The transverse-field Ising model on an 11-site fragment of the square lattice, at Γ = 1.5

With Pauli matrices on 11 sites, H = C − Γ Σ Xᵢ and C = Σ J ZᵢZⱼ over 14 bonds:
J = 1 on 1–4, 2–3, 2–5, 3–6, 5–6, 8–9
J = −1 on 3–4, 4–7, 5–9, 6–7, 6–10, 7–11, 9–10, 10–11
Bound the lowest energy E₀.

Bounds are rounded outwards (lower ones down, upper ones up), and the values g(b) are rounded down before they are summed. Errors come from the printed bounds.

C is least, −10, in 12 configurations, such as {1,2,8} down, which frustrates 3–6, 5–6. So −10 − 11×1.5 = −26.5 ≤ E₀ ≤ −16.5, the energy with every X = 1. Give each site half of its bonds' energy, of size at most ½Σ|J|. Xᵢ anticommutes with that, so E₀ ≥ −2×√(1.5² + 0.5²) − 2×√(1.5² + 1²) − 6×√(1.5² + 1.5²) − √(1.5² + 2²) ≥ −21.996.

No off-diagonal element is positive, so E₀ ≥ min Hψ/ψ over configurations, for any ψ > 0 (Barta). Take ψ = r^(C/2) with r = 0.749. If flipping site i raises C by 2bᵢ, then Hψ/ψ = Σ g(bᵢ) with g(b) = −b/2 − 1.5×0.749ᵇ, which is at least −2.473 at b = 4, −2.131 at 3, −1.842 at 2, −1.624 at 1, −1.5 at 0, −1.503 at −1, −1.674 at −2, −2.07 at −3, −2.767 at −4. The worst configuration at each value of C:
C | configurations | down spins of the worst | Hψ/ψ
−10 | 12 | {1,2,8} | 4g(3) + 2g(2) + 4g(1) + g(0) ≥ −20.204
−8 | 56 | {1,3,5} | g(4) + 2g(3) + 2g(2) + 4g(1) + 2g(−1) ≥ −19.921
−6 | 124 | {1,8} | 4g(3) + g(2) + 2g(1) + g(0) + 2g(−1) + g(−2) ≥ −19.794
−4 | 224 | {1,2,3,5} | g(4) + 2g(3) + g(2) + 2g(1) + 4g(−1) + g(−2) ≥ −19.511
−2 | 376 | {1,4,5,8} | g(3) + 2g(2) + 4g(1) + g(0) + g(−1) + 2g(−3) ≥ −19.454
0 | 464 | {1,4,8} | 2g(3) + g(2) + 2g(1) + g(0) + 2g(−1) + g(−2) + 2g(−3) ≥ −19.672
2 | 376 | {1,2,3,5,6,8} | g(2) + 6g(1) + g(−2) + 2g(−3) + g(−4) ≥ −20.167
4 | 224 | {1,2,3,5,6} | g(2) + 4g(1) + 2g(−1) + g(−2) + 2g(−3) + g(−4) ≥ −19.925
6 | 124 | {1,7,8,10} | 4g(1) + 2g(−1) + 2g(−2) + 2g(−3) + g(−4) ≥ −19.757
8 | 56 | {1,7,10} | 2g(1) + 4g(−1) + 2g(−2) + 2g(−3) + g(−4) ≥ −19.515
10 | 12 | {7,10} | 6g(−1) + 2g(−2) + 2g(−3) + g(−4) ≥ −19.273
So Barta's bound is E₀ ≥ −20.204.

The eigenvector certifies −18.92651 ≤ E₀ ≤ −18.92650. It has mean X ≈ 0.85, and weight ≈ 0.11 on the 12 minima of C. Optimized Barta and Rayleigh bounds, with sizes counted after symmetry, and errors from that upper end relative to the 2.4265 that it gains below −16.5:
  log ψ ∝ C (1 parameter): −20.188 (52%) and −18.846 (3.3%)
  a weight per bond (7 parameters): −19.906 (40%) and −18.855 (2.9%)
  + ZᵢZⱼ at distance 2 (18 parameters, 0.1 s): −19.203 (11%) and −18.9197 (0.28%)
  + all ZᵢZⱼ (31 parameters, 0.1 s): −19.121 (8.0%) and −18.9237 (0.12%)
  + any function of each bᵢ (36 parameters, 0.2 s): −19.029 (4.2%) and −18.9254 (0.045%)
Minimizing ⟨H⟩ subject only to ⟨O†O⟩ ≥ 0 needs no enumeration. It gives −19.211 (12%; 100 moments) with O spanned by 1 and single Paulis, −19.211 (12%; 196 moments) with bond ZZ too and −18.946 (0.80%; 1119 moments, 0.8 s) with all bond strings.

The two simple lower bounds at other fields, each retuned, with wC shared out among the sites and the rest bounded by C's minimum:
Γ | w | anticommutation ≥ | r | Barta ≥ | E₀ ≤
0.25 | 0.2 | −12.00 | 0.46 | −10.92 | −10.44
1 | 0.75 | −17.97 | 0.678 | −15.88 | −14.59
3 | 1 | −36.14 | 0.8524 | −35.03 | −34.18
10 | 1 | −111.00 | 0.9514 | −110.62 | −110.35